The Hartree–Fock weight in pteridine, from energy moments

Pteridine, C₆H₄N₄, has the SMILES c1cnc2ncncc2n1, whose order numbers its heavy atoms. It is held planar, with these (y, z) in Å: C1 (0.58, −2.16), C2 (−0.84, −2.12), N3 (−1.53, −1.00), C4 (−0.80, 0.14), N5 (−1.46, 1.33), C6 (−0.71, 2.41), N7 (0.65, 2.49), C8 (1.30, 1.34), C9 (0.63, 0.10), N10 (1.32, −1.07). Hydrogens lie on the outer bisectors, with C–H = 1.09 Å. Ĥ is the Coulomb Hamiltonian of 8 of its 10 valence π electrons (60 electrons in all are frozen) in 8 orbitals: π₂² π₃² π₄² π₅² of Hartree–Fock (RHF) in 6-31G, and the lowest 4 of the 5 virtual π combinations closest to the STO-3G space. Its rounded integrals define a finite-basis problem, not the continuum one. Energies are in mEh, with totals counted from E(RHF) = −447.092 Eh. The Fock levels are π₂ −548, π₃ −499, π₄ −405 (24% on N7), π₅ −378 (22% on C1), π₆ 83, π₇ 141 (25% on C4), π₈ 208 (21% on C8) and π₉ 300 (20% on C2). Percentages are uncertified weights of orbitals on atoms and, below, of vectors in excitations i → a of the RHF determinant (only the largest are listed).

ψ is the lowest of 1764 ¹A′ states (in Cs), with energy E₀. Bound w = |⟨Φ|ψ⟩|², for the RHF determinant Φ, from its Lanczos coefficients a_k (diagonal) and b_k, which encode its energy moments, and a sharp floor under the second level. Bounds are rounded outwards. Widths are taken from the printed bounds; other table entries, intermediate steps and diagnostics use unrounded values.

As exceptions, (V/D)², the share of the variance and the share of the slack come from the printed numbers.

The second ¹A′ level (44% π₅ → π₆), rounded down, is β = 157. A verified Cholesky factorization of Ĥ − β plus a rank-one term proves that only ψ lies below it (this step needs the whole matrix, and is not timed below). So w is Φ's whole weight below 157. These are the heaviest excitations in ψ, each with the norm V and mean energy D of its part of ĤΦ, and the first-order weight (V/D)² (all uncertified):
excitation | coupling V | energy D | (V/D)² | weight in ψ
π₄ π₅ → π₆ π₇ | 80 | 708 | 0.013 | 0.013
π₃ π₄ → π₆ π₈ | 71 | 909 | 0.0061 | 0.011
π₄² → π₆² | 51 | 608 | 0.0070 | 0.0087
π₂ π₄ → π₆ π₉ | 62 | 1048 | 0.0035 | 0.0075
π₅² → π₇² | 53 | 632 | 0.0070 | 0.0065

Their V² make up 31% of the variance, b₁² = 259.65². With a₁ = 0, Cantelli's inequality gives w ≥ 157²/(157² + 259.65²) ≈ 0.267. Next, a₂ = 826.93, so the Ritz values are 413.465 ∓ √(413.465² + 259.65²) = −74.77 and 901.70. As E₀ is below the first, averaging (Ĥ − 901.70)² in Φ gives w ≤ (259.65² + 901.70²)/976.47² ≈ 0.924 (Gauss). For the other side, the pivots of the Lanczos matrix minus β start from d₁ = −157, with d₂ = 826.93 − 157 + 259.65²/157 = 1099.3. Closing the chain with a* = β + b₂²/d₂ = 157 + 426.15²/1099.3 = 322.2 makes β an eigenvalue, with the levels −124, 157 and 1116.1 (Gauss–Radau) and the lowest eigenvector (1, −0.4774, 0.4560). No spectrum with these moments has less weight below β (Chebyshev–Markov–Stieltjes), so w ≥ 1/(1 + 0.4774² + 0.4560²) ≈ 0.696.

Repeating this for 9 steps (16 ms to find a_k and b_k), the lowest levels also enclose E₀ (Lehmann, Ritz). The last column uses the uncertified w = 0.8740:
k | a_k | b_k | d_k | a* | E₀ ≥ | E₀ ≤ | w ≥ | w ≤ | width/(1 − w)
1 | 0 | 260 | −157 | −272 | −429.5 | 0 | 0.267 | 1 | 5.8
2 | 827 | 426 | 1099 | 322 | −124.0 | −74.7 | 0.696 | 0.924 | 1.8
3 | 1335 | 650 | 1013 | 574 | −96.7 | −85.8 | 0.823 | 0.894 | 0.56
4 | 1592 | 773 | 1018 | 744 | −91.7 | −88.6 | 0.856 | 0.882 | 0.21
5 | 1891 | 841 | 1147 | 773 | −90.31 | −89.41 | 0.8684 | 0.8771 | 0.069
6 | 1922 | 897 | 1148 | 858 | −89.93 | −89.64 | 0.8721 | 0.8754 | 0.026
7 | 1855 | 856 | 997 | 892 | −89.824 | −89.730 | 0.8733 | 0.8746 | 0.010
8 | 2009 | 914 | 1117 | 904 | −89.789 | −89.758 | 0.87378 | 0.87424 | 0.0037
9 | 2017 | 922 | 1113 | 921 | −89.778 | −89.767 | 0.87394 | 0.87412 | 0.0014

At k = 3, 72% of the slack is in the lower bound, whose spectrum puts 0.10 at 157. The true second level has 3.3×10⁻⁶, and the heaviest excited levels have 0.0078 at 335 (32% π₄ → π₈), 0.0081 at 351 (21% π₅ → π₈) and 0.011 at 461 (18% π₅² → π₇²), uncertified. Lowering β to 34 or −40 would leave w ≥ 0.690 or 0.304. Knowing E₀ = −89.77 would give Eckart's w ≥ 157/246.77 ≈ 0.636, and Gordon's w ≤ 1/(1 + (89.77/259.65)²) ≈ 0.894, and then [0.841, 0.880] at k = 2, [0.8666, 0.8755] at k = 3 and [0.8719, 0.8746] at k = 4.